The ground-state spin of V₁₂ as a cubane inside an eight-membered ring

All 12 sites are V⁴⁺ (s = 1/2). H = Σ J Sᵢ·Sⱼ over 26 bonds (model values, cm⁻¹):
J = 200 on 1–6, 1–12, 2–6, 2–8, 3–8, 3–10, 4–10, 4–12
J = 120 on 1–5, 2–7, 3–9, 4–11
J = 100 on 5–6, 5–12, 6–7, 7–8, 8–9, 9–10, 10–11, 11–12
J = 40 on 1–2, 1–3, 1–4, 2–3, 2–4, 3–4
Without diagonalizing, which total spin from 0 to 6 has the least energy E(S)? M is the total Sᶻ.

Bounds are rounded outwards (lower ones down, upper ones up). Differences and the percentage come from the printed bounds.

Lieb–Mattis fails on the loop 1–2–3–1, with its 3 antiferromagnetic bonds. A best collinear state turns 6, 8, 10, 12 down and frustrates 10 bonds, for an energy −780 + 2×180 = −420 and |M| = 2.

S(A) sums the spins on the sites A, and a ⊗ b → c gives the sizes of two spins and of their sum. In a coupled state Sᵢ acts as gᵢS(A) (projection theorem), with g = 1 at first. Joining A to B adds the energy K times the product S(A)·S(B), where K = Σ J gᵢgⱼ over the bonds between them:
  Align S(1,5) to 1: g = 1/2, inner bonds 120×0.25 = 30.
  Align S(3,9) to 1: g = 1/2, inner bonds 120×0.25 = 30.
  Align S(6,12) to 1: g = 1/2.
  Align S(8,10) to 1: g = 1/2.
  S₂ with S₇, 1/2 ⊗ 1/2 → 0: product (0 − 0.75 − 0.75)/2 = −0.75, K = 120, energy −90.
  S₄ with S₁₁, 1/2 ⊗ 1/2 → 0: product (0 − 0.75 − 0.75)/2 = −0.75, K = 120, energy −90.
  S(1,5) with S(6,12), 1 ⊗ 1 → 0: product (0 − 2 − 2)/2 = −2, K = 2×200×(1/2)×(1/2) + 2×100×(1/2)×(1/2) = 150, energy −300.
  S(3,9) with S(8,10), 1 ⊗ 1 → 0: product (0 − 2 − 2)/2 = −2, K = 2×200×(1/2)×(1/2) + 2×100×(1/2)×(1/2) = 150, energy −300.
So min E ≤ 2×30 − 2×90 − 2×300 = −720, with S = 0. A matrix-product state certifies E(0) ≤ −759.23. Any sector with a lower bound above that is out.

Split H − (1580/3)M into solvable pieces and their symmetry images, whose minima add up to a lower bound. M′ is a piece's own M:
  40 S₁·S₃ − 40M′ is least at 1/2 ⊗ 1/2 → 0: 40×(−3/4) − 40×0 = −30; likewise S₂·S₄
  (220/3) S₁·S₆ − (220/3)M′ is least at 1/2 ⊗ 1/2 → 0: (220/3)×(−3/4) − (220/3)×0 = −55; likewise S₁·S₁₂, S₂·S₆, S₂·S₈, S₃·S₈, S₃·S₁₀, S₄·S₁₀ and S₄·S₁₂
  (80/3) S₁·S(6,12) − 40M′ is least at 1/2 ⊗ 1 → 1/2: (80/3)×(−1) − 40×(1/2) = −140/3; likewise S₂·S(6,8), S₃·S(8,10) and S₄·S(10,12)
  40 S₆·S(5,7) − 60M′ is least at 1/2 ⊗ 1 → 1/2: 40×(−1) − 60×(1/2) = −70; likewise S₈·S(7,9), S₁₀·S(9,11) and S₁₂·S(5,11)
  20 S(1,2,6)² − 60M′ is least at spin 1/2: 20×(3/4) − 60×(1/2) = −15; likewise S(1,4,12)², S(2,3,8)² and S(3,4,10)²
  30 S(1,5,6)² − 90M′ is least at spin 1/2: 30×(3/4) − 90×(1/2) = −45/2 [8 images]
Bonds in several pieces get their full J: 2×60 = 120 on 1–5; 220/3 + 60 + 40 + 80/3 = 200 on 1–6; 60 + 40 = 100 on 5–6 (and bonds equivalent by symmetry). The pieces' fields total 2×90 + 2×220/3 + 2×60 + 2×40 = 1580/3 on 1, 2, 3, 4, 6, 8, 10, 12; 2×90 + 2×60 = 300 on 5, 7, 9, 11. The field missing on single spins costs at most 4×(680/3)×(1/2) = 1360/3. Subtract the squares' s(s+1) terms, 720. The sum is −2×30 − 8×55 − 4×140/3 − 4×70 − 4×15 − 8×45/2 − 1360/3 − 720 = −2380, so at M = S, E(S) ≥ −2380 + (1580/3)S. That reaches −759.23 at S ≈ 3.08, and excludes S ≥ 4.

A moment bound minimizes ⟨H⟩ requiring only ⟨O†O⟩ ≥ 0 for spin polynomials O of a given degree (at degree 3, scalars and vectors on connected sites), and that S² acts as S(S+1) in the moments used. Optimality adds two facts about a sector's lowest state: ⟨[H, Sᵢ·Sⱼ×Sₖ]⟩ = 0, and ⟨[O, [H, O]]⟩ ≥ 0 for O = Σ c Sᵢ·Sⱼ. Certified bounds on E(S) (costs are for S = 0), with a dash where one wasn't run:
S | multiplets | degree 1 (13 moments, <0.1 s) ≥ | degree 2 (225, 0.2 s) ≥ | + optimality (225, 0.4 s) ≥ | + degree 3 (1185, 2 s) ≥ | trial ≤
0 | 132 | −1147.52 | −779.60 | −776.38 | −761.50 | −759.23
1 | 297 | −1242.78 | −784.99 | −780.80 | −760.78 | −753.26
2 | 275 | −1275.55 | −751.48 | – | – | −743.35
3 | 154 | −1260.01 | −542.51 | – | – | –
The spins not listed are already excluded.

Degree 1 removes none; degree 2 removes S = 2 and 3; optimality removes none; degree 3 removes none. E(0) is enclosed to 2.27 cm⁻¹ (0.30% of 759.23). The bounds don't decide between S = 0 and 1. The trial energy for S = 1 is 5.97 cm⁻¹ above that for 0, and E(1) is enclosed to 7.52. The collinear 2 is ruled out.

Uncertified, symmetrized ⟨Sᵢ·Sⱼ⟩ at S = 0 in the last relaxation (trial state in brackets), for one bond of each symmetry class: 0.07 (0.06) on 1–2, 0.01 (0.02) on 1–3, −0.19 (−0.20) on 1–5, −0.36 (−0.36) on 1–6, −0.13 (−0.13) on 5–6.